Ground-state bootstrap of a soft mode with two components

On the whole of ℝ², with ħ = 1, H = ½(p_x² + p_y²) + V and
  V = −0.5(x² + y²) + 0.1(x² + y²)² − 0.25x²y² + 0.25xy.
Bound the ground energy E₀ on both sides.

Bounds, including derived ones, are rounded outwards (lower ones down, upper ones up). Widths, growth factors and percentages come from the printed numbers, and keep two significant digits.

Expanded, V = 0.1x⁴ − 0.05x²y² + 0.1y⁴ − 0.5x² + 0.25xy − 0.5y². The ground state is invariant under (x, y) → (−x, −y) and (x, y) → (y, x). The partial derivatives of V are
  V_x = 0.4x³ − 0.1xy² − x + 0.25y
  V_y = −0.1x²y + 0.4y³ + 0.25x − y
Stationarity, ⟨[H, O]⟩ = 0, gives
  O = xp_x: ⟨p_x²⟩ = 0.4⟨x⁴⟩ − 0.1⟨x²y²⟩ − ⟨x²⟩ + 0.25⟨xy⟩
So E₀ = ⟨ε⟩, with ε = 0.3x⁴ − 0.15x²y² + 0.3y⁴ − x² + 0.5xy − y².

Every state has ⟨O†O⟩ ≥ 0, and the ground state also has ⟨O†[H, O]⟩ ≥ 0, as O cannot lower its energy. For O = ∂_x + W, with a polynomial W, these are ⟨P⟩ ≥ 0 and ⟨N⟩ ≥ 0, where
  P = xV_x + W² − W_x, N = ½V_xx − 2WV_x + 0.5|∇W|², and likewise in the other variables.

From below:
  O = ∂_x + 0.4x + 0.3y: P₁ = 0.4x⁴ − 0.1x²y² − 0.84x² + 0.49xy + 0.09y² − 0.4
  O = ∂_y + 0.3x + 0.4y: P₂ = −0.1x²y² + 0.4y⁴ + 0.09x² + 0.49xy − 0.84y² − 0.4
  ε − 0.5P₁ − 0.5P₂ = 0.1x⁴ − 0.05x²y² + 0.1y⁴ − 0.625x² + 0.01xy − 0.625y² + 0.4
This equals −2.3 + Σ vᵀGv, where the positive pivots of G's Gaussian elimination show that it is a sum of squares:
  v = (y², x², 1), G = [0.1, −0.025, −0.3155; −0.025, 0.1, −0.3155; −0.3155, −0.3155, 2.7], pivots ≈ 0.10, 0.094, 0.046
  v = (y, x), G = [0.006, 0.005; 0.005, 0.006], pivots ≈ 0.0060, 0.0018
Hence E₀ ≥ −2.3.

From above:
  O = ∂_x + 1.1x: N₃ = −0.88x⁴ + 0.22x²y² + 2.8x² − 0.55xy − 0.05y² + 0.105
  O = ∂_y + 1.1y: N₄ = 0.22x²y² − 0.88y⁴ − 0.05x² − 0.55xy + 2.8y² + 0.105
  −ε − 0.35N₃ − 0.35N₄ = 0.008x⁴ − 0.004x²y² + 0.008y⁴ + 0.0375x² − 0.115xy + 0.0375y² − 0.0735
This equals −0.15 + Σ vᵀGv:
  v = (y², x², 1), G = [0.008, −0.002, −0.01125; −0.002, 0.008, −0.01125; −0.01125, −0.01125, 0.0765], pivots ≈ 0.0080, 0.0075, 0.034
  v = (y, x), G = [0.06, −0.0575; −0.0575, 0.06], pivots ≈ 0.060, 0.0049
Hence E₀ ≤ 0.15.

Give weight 1 to x and y and weight 2 to each momentum. Both conditions, for all O up to a total weight, and stationarity, for products of two such O, form a semidefinite program in the moments. Its least and greatest ⟨H⟩ bound E₀, and its duals are checked exactly. The width between the bounds is relative to the zero-point energy, E₀ − min V ≈ 1.70.

constraints | free moments | lower | upper | width | seconds
⟨V⟩ with position moments only | 5 | −2.6042 | none | — | 0.02
weight 2, without ⟨O†[H, O]⟩ ≥ 0 | 5 | −2.24 | none | — | 0.03
weight 2 (8 operators) | 5 | −2.24 | 0.02 | 1.3 | 0.05
weight 3 (16 operators) | 10 | −1.01 | −0.07 | 0.55 | 0.08
weight 4 (30 operators) | 16 | −0.9097 | −0.61 | 0.18 | 0.1
weight 5 (50 operators) | 25 | −0.90188 | −0.879 | 0.013 | 0.3
weight 6 (80 operators) | 35 | −0.901425 | −0.8947 | 0.0040 | 1
weight 7 (120 operators) | 49 | −0.90139369 | −0.90078 | 3.6×10⁻⁴ | 3
weight 8 (175 operators) | 64 | −0.90139296 | −0.90139283 | 7.6×10⁻⁸ | 12

Trial states give E₀ ≤ −0.867 (Hartree product) and E₀ ≤ −0.90139294 (44 oscillator states a variable). The bootstrap's upper bound passes the first at weight 5.

With constraints left out at weight 6, each bound's distance from the opposite end of the best interval, [−0.90139296, −0.90139294], grows by the factor in brackets:

restriction | lower | upper
momenta appear in no product | −1.08 (×5600) | −0.03 (×130)
no product of two momenta | −0.90238 (×31) | −0.70 (×30)
no O above weight 2 mixes variables | −0.913 (×360) | −0.51 (×58)
⟨O†[H, O]⟩ ≥ 0 only to weight 5, stationarity kept | −0.90188 (×15) | −0.879 (×3.3)
⟨O†O⟩ only to weight 5 | −0.901463 (×2.2) | −0.891 (×1.6)

The same constraints bound other means. The further columns are uncertified.

mean of | certified at weight 6 | a loose optimum at weight 2, without ⟨O†[H, O]⟩ ≥ 0 | Hartree product state
x² | [3.222, 3.279] | 4.18 | 3.30
xy | [−2.970, −2.901] | −3.48 | −2.95
x⁴ | [14.46, 14.79] | 17.48 | 14.73
p_x² | [0.715, 0.744] | 0.19 | 0.77

The covariance of x and y is in [−2.970, −2.901], so they are anticorrelated. A Gaussian with variances 0.3 and 0.3, centred at (1.7, −1.7), gives E₀ ≤ −0.8231, above the best upper bound by 4.6% of the zero-point energy. The harmonic approximation min V + ½Σω, with min V ≈ −2.604 and ω ≈ 1.58, 2.16, gives −0.734, which is provably too high.